The saturation field of a Heisenberg magnet on an infinite orthogonal-dimer chain

Site i has spin sᵢ and spin vector Sᵢ (ħ = 1). H is the sum of h over all shifts of the site numbers by multiples of 4. When −BΣᵢ Sᵢᶻ is added, the fully polarized state is a ground state exactly when B ≥ B*. Enclose B* for
  (a) h = S₁·S₂ + S₁·S₃ + 2S₂·S₃ + S₂·S₄ + S₃·S₄ + S₄·S₅, with spin 1/2 on site 1; 1 on sites 2, 3 and 4
  (b) h = 4S₁·S₂ + 4S₁·S₃ + 3S₂·S₃ + 4S₂·S₄ + 4S₃·S₄ + 3S₄·S₅, with all spins 1/2
  (c) h = 2S₁·S₂ + 2S₁·S₃ + 4S₂·S₃ + S₂·S₄ + S₃·S₄ + 4S₄·S₅, with spin 1 on site 1; 1/2 on sites 2, 3 and 4
  (d) h = S₁·S₂ + S₁·S₃ + 2S₂·S₃ + S₂·S₄ + S₃·S₄ + S₄·S₅, with all spins 1

Bounds are rounded outwards (lower ones down, upper ones up). Percentages come from the rounded numbers as printed.

(a) Put nᵢ = sᵢ − Sᵢᶻ ≥ 0 and let J be the couplings. Counted from the polarized state, the energy is Σ Jnᵢnⱼ + Σ (B − Σⱼ Jsⱼ)nᵢ plus the transverse exchange. With |A|² = A†A, that exchange is the cross part of W/2, where
  W = |S₄⁺ + S₅⁺|² + |S₁⁺ + S₂⁺ + S₃⁺|² + |S₂⁺ + S₃⁺ + S₄⁺|² + translates.
The rest of W is Σ κᵢSᵢ⁻Sᵢ⁺, and Sᵢ⁻Sᵢ⁺ = nᵢ(2sᵢ + 1 − nᵢ) ≤ 2sᵢnᵢ. Both W and Σ Jnᵢnⱼ are nonnegative and can be dropped. So no number of flips lowers the energy once B ≥ Σⱼ Jsⱼ + κᵢsᵢ at every site:
site | Σⱼ Jsⱼ | κᵢ | field
1 | 3 | 1 + 1 = 2 | 4
2 | 7/2 | 1 + 1 = 2 | 11/2
3 | 7/2 | 1 + 1 = 2 | 11/2
4 | 5/2 | 1 + 1 = 2 | 9/2
So B* ≤ 11/2.

One magnon, made by Σ uᵢSᵢ⁻, lowers the energy if B < Σ Jsᵢsⱼ(uᵢ − uⱼ)²/Σ sᵢuᵢ². With u = (0, 1, −1, 0) in every cell,
  B* ≥ [3·1² + 2·2²]/[2·1²] = 11/2 = 5.5. The bounds meet, so B* = 11/2 = 5.5.

(b) Now
  W = (5/9)|2S₁⁺ + 3S₂⁺|² + (1/3)|2S₁⁺ + 3S₃⁺|² + (1/18)|3S₂⁺ + 2S₄⁺|² + 3|S₄⁺ + S₅⁺|² + (2/9)|3S₁⁺ + S₂⁺ + 3S₃⁺|² + (5/6)|S₂⁺ + 2S₃⁺ + 2S₄⁺|² + (2/9)|3S₂⁺ + S₃⁺ + 3S₄⁺|² + translates.
It is enough that B reach these fields:
site | Σⱼ Jsⱼ | κᵢ | field
1 | 11/2 | 20/9 + 4/3 + 3 + 2 = 77/9 | 88/9
2 | 11/2 | 5 + 1/2 + 2/9 + 5/6 + 2 = 77/9 | 88/9
3 | 11/2 | 3 + 2 + 10/3 + 2/9 = 77/9 | 88/9
4 | 11/2 | 2/9 + 3 + 10/3 + 2 = 77/9 | 88/9
So B* ≤ 88/9.

With u = (3, −2, −2, 3), changing sign from cell to cell,
  B* ≥ [4·5² + (3/4)·6²]/[3² + 2²] = 127/13 ≥ 9.7692.

Hence 9.7692 ≤ B* ≤ 9.7778, a gap of 0.088% of the lower bound.

(c) Now
  W = (1/3)|3S₂⁺ + S₄⁺|² + (1/3)|3S₃⁺ + S₄⁺|² + (1/3)|4S₄⁺ + 3S₅⁺|² + |S₁⁺ + 2S₂⁺ + 2S₃⁺|² + translates.
It is enough that B reach these fields:
site | Σⱼ Jsⱼ | κᵢ | field
1 | 4 | 3 + 1 = 4 | 8
2 | 9/2 | 3 + 4 = 7 | 8
3 | 9/2 | 3 + 4 = 7 | 8
4 | 5 | 1/3 + 1/3 + 16/3 = 6 | 8
So B* ≤ 8.

With u = (2, −1, −1, 3), changing sign from cell to cell,
  B* ≥ [2·3² + (1/2)·4² + 2·5²]/[2² + 1² + (1/2)·3²] = 8. The bounds meet, so B* = 8.

(d) Now
  W = |S₄⁺ + S₅⁺|² + |S₁⁺ + S₂⁺ + S₃⁺|² + |S₂⁺ + S₃⁺ + S₄⁺|² + translates.
It is enough that B reach these fields:
site | Σⱼ Jsⱼ | κᵢ | field
1 | 3 | 1 + 1 = 2 | 5
2 | 4 | 1 + 1 = 2 | 6
3 | 4 | 1 + 1 = 2 | 6
4 | 3 | 1 + 1 = 2 | 5
So B* ≤ 6.

With u = (0, 1, −1, 0) in every cell,
  B* ≥ [4·1² + 2·2²]/[2·1²] = 6. The bounds meet, so B* = 6.